The scattering length of the potential 1/(1 + r)⁴ in the s wave, bounded by its Born series

In the continuum in three dimensions, H = −∇² + g v(r) (ħ = 1, mass ½), with v(r) = 1/(1 + r)⁴. At zero energy and ℓ = 0 the radial function R approaches 1 − a/r. How tightly do N Born terms confine a at g = −5.9 and g = 120, and what changes with v multiplied by 1/(1 + r)²?

Bounds are rounded outwards (lower ones down, upper ones up), as is the limit on the eigenvalues x, but coefficients in formulas go to the nearest. Percentages, except shares of μ, come from the printed numbers.

Expand r R = Σ(−g)ⁿfₙ from the free solution f₀ = y − 1, where y = 1 + r. Later orders are bounded and solve −fₙ₊₁″ = v fₙ with fₙ₊₁(0) = 0. Then a = m₀g − m₁g² + m₂g³ − …, with mₙ = fₙ₊₁(∞).

v f₀ = 1/y³ − 1/y⁴
f₁ = 1/3 − 1/(2y) + 1/(6y²)
m₀ = 1/3 ≈ 0.3333333
v f₁ = 1/(3y⁴) − 1/(2y⁵) + 1/(6y⁶)
f₂ = 1/45 − 1/(18y²) + 1/(24y³) − 1/(120y⁴)
m₁ = 1/45 ≈ 0.02222222
v f₂ = 1/(45y⁴) − 1/(18y⁶) + 1/(24y⁷) − 1/(120y⁸)
f₃ = 2/945 − 1/(270y²) + 1/(360y⁴) − 1/(720y⁵) + 1/(5040y⁶)
m₂ = 2/945 ≈ 0.002116402
v f₃ = 2/(945y⁴) − 1/(270y⁶) + 1/(360y⁸) − 1/(720y⁹) + 1/(5040y¹⁰)
f₄ = 1/4725 − 1/(2835y²) + 1/(5400y⁴) − 1/(15120y⁶) + 1/(40320y⁷) − 1/(362880y⁸)
m₃ = 1/4725 ≈ 0.0002116402
m₄ = 2/93555, m₅ = 1382/638512875, m₆ = 4/18243225

These are moments of a positive measure μ on the eigenvalues x of the Birman–Schwinger kernel K = √v (−∇²)⁻¹ √v, and a = ∫ g dμ/(1 + gx). Here Tr K = 1/6 ≈ 0.16667 and Tr K² = 1/90 ≈ 0.011111, which exceeds each x², so 0 < x < 1/9.4. For g > −9.4, Jensen's inequality for dμ shows that (g/3)/(1 + g/15) is below a for repulsion and above it for attraction. For x dμ it gives a ≤ g/3 − (g²/45)/(1 + 2g/21). For (1 − 9.4x)dμ, whose mean is (m₁ − 9.4m₂)/(m₀ − 9.4m₁) = 11/588, it gives a ≥ (5488g/36345)/(1 + 11g/588) + (2209g/12115)/(1 + 5g/47). With m₀m₂ − m₁² = 1/4725, m₀m₃ − m₁m₂ = 1/42525 and m₁m₃ − m₂² = 1/4465125, the two-point Gauss rule sharpens the first formula to (g/3 + 2g²/135)/(1 + g/9 + g²/945). Decimals are shown rounded, while these formulas, the Born sums and the bounds use unrounded ones. The tables use such rules for N moments, fixing nodes at the ends of the range as needed (Radau, Lobatto), and gaps are relative to a as found by direct integration.

At g = −5.9 the sector has no bound state, since 5.9 < 9.4:
N | Born sum | lower | upper | gap
1 | −1.967 | −5.29 | −1.96 | 87%
2 | −2.740 | −4.05 | −3.24 | 21%
3 | −3.175 | −3.891 | −3.732 | 4.2%
4 | −3.431 | −3.843 | −3.8055 | 0.98%
5 | −3.584 | −3.8172 | −3.81087 | 0.17%
6 | −3.675 | −3.81151 | −3.8111241 | 0.010%
7 | −3.730 | −3.811146 | −3.81113231 | 0.00036%
Direct integration (uncertified) gives −3.81113252, so the four-term sum misses by 10% and the Gauss rule by 0.15%.

At g = 120 the series diverges, its radius being below m₀/m₁ ≈ 15.00:
N | Born sum | lower | upper | gap
1 | 40.00 | 2.90 | 40.0 | 373%
2 | −280.0 | 4.44 | 16.76 | 124%
3 | 3377 | 7.17 | 14.26 | 71%
4 | −40510 | 8.56 | 12.64 | 41%
5 | 491400 | 8.81 | 10.49 | 17%
6 | −5971000 | 9.80 | 10.41 | 6.1%
7 | 7.259×10⁷ | 9.82 | 9.995 | 1.8%
Direct integration (uncertified) gives 9.954, so the upper bound has 66% of the slack at N = 4.

With v multiplied by 1/(1 + r)²:
v f₀ = 1/y⁵ − 1/y⁶
f₁ = 1/30 − 1/(12y³) + 1/(20y⁴)
m₀ = 1/30 ≈ 0.03333333
v f₁ = 1/(30y⁶) − 1/(12y⁹) + 1/(20y¹⁰)
f₂ = 11/12600 − 1/(600y⁴) + 1/(672y⁷) − 1/(1440y⁸)
m₁ = 11/12600 ≈ 0.0008730159
v f₂ = 11/(12600y⁶) − 1/(600y¹⁰) + 1/(672y¹³) − 1/(1440y¹⁴)
f₃ = 211/7722000 − 11/(252000y⁴) + 1/(43200y⁸) − 1/(88704y¹¹) + 1/(224640y¹²)
m₂ = 211/7722000 ≈ 0.00002732453
v f₃ = 211/(7722000y⁶) − 11/(252000y¹⁰) + 1/(43200y¹⁴) − 1/(88704y¹⁷) + 1/(224640y¹⁸)
f₄ = 419/477360000 − 211/(154440000y⁴) + 11/(18144000y⁸) − 1/(6739200y¹²) + 1/(21288960y¹⁵) − 1/(61102080y¹⁶)
m₃ = 419/477360000 ≈ 8.777443×10⁻⁷
Now Tr K = 1/20 = 0.05 and Tr K² = 1/900 ≈ 0.0011111, so 0 < x < 1/29. For g > −29, 0.0113157g/(1 + 4357g/433290) + 0.0220177g/(1 + g/29) ≤ a ≤ g/30 − (11g²/12600)/(1 + 1477g/47190). At g = −5.9 that is −0.234057 ≤ a ≤ −0.233939, around the integrated −0.23398215, a gap of 0.050% instead of 4.2%. The Gauss rule (g/30 + 979g²/2891700)/(1 + 1001g/27540 + 0.000132213g²) gives a ≤ −0.23398160. Numerically, the largest x is 1/30.93 instead of 1/9.870, and its share of μ 78% instead of 61%.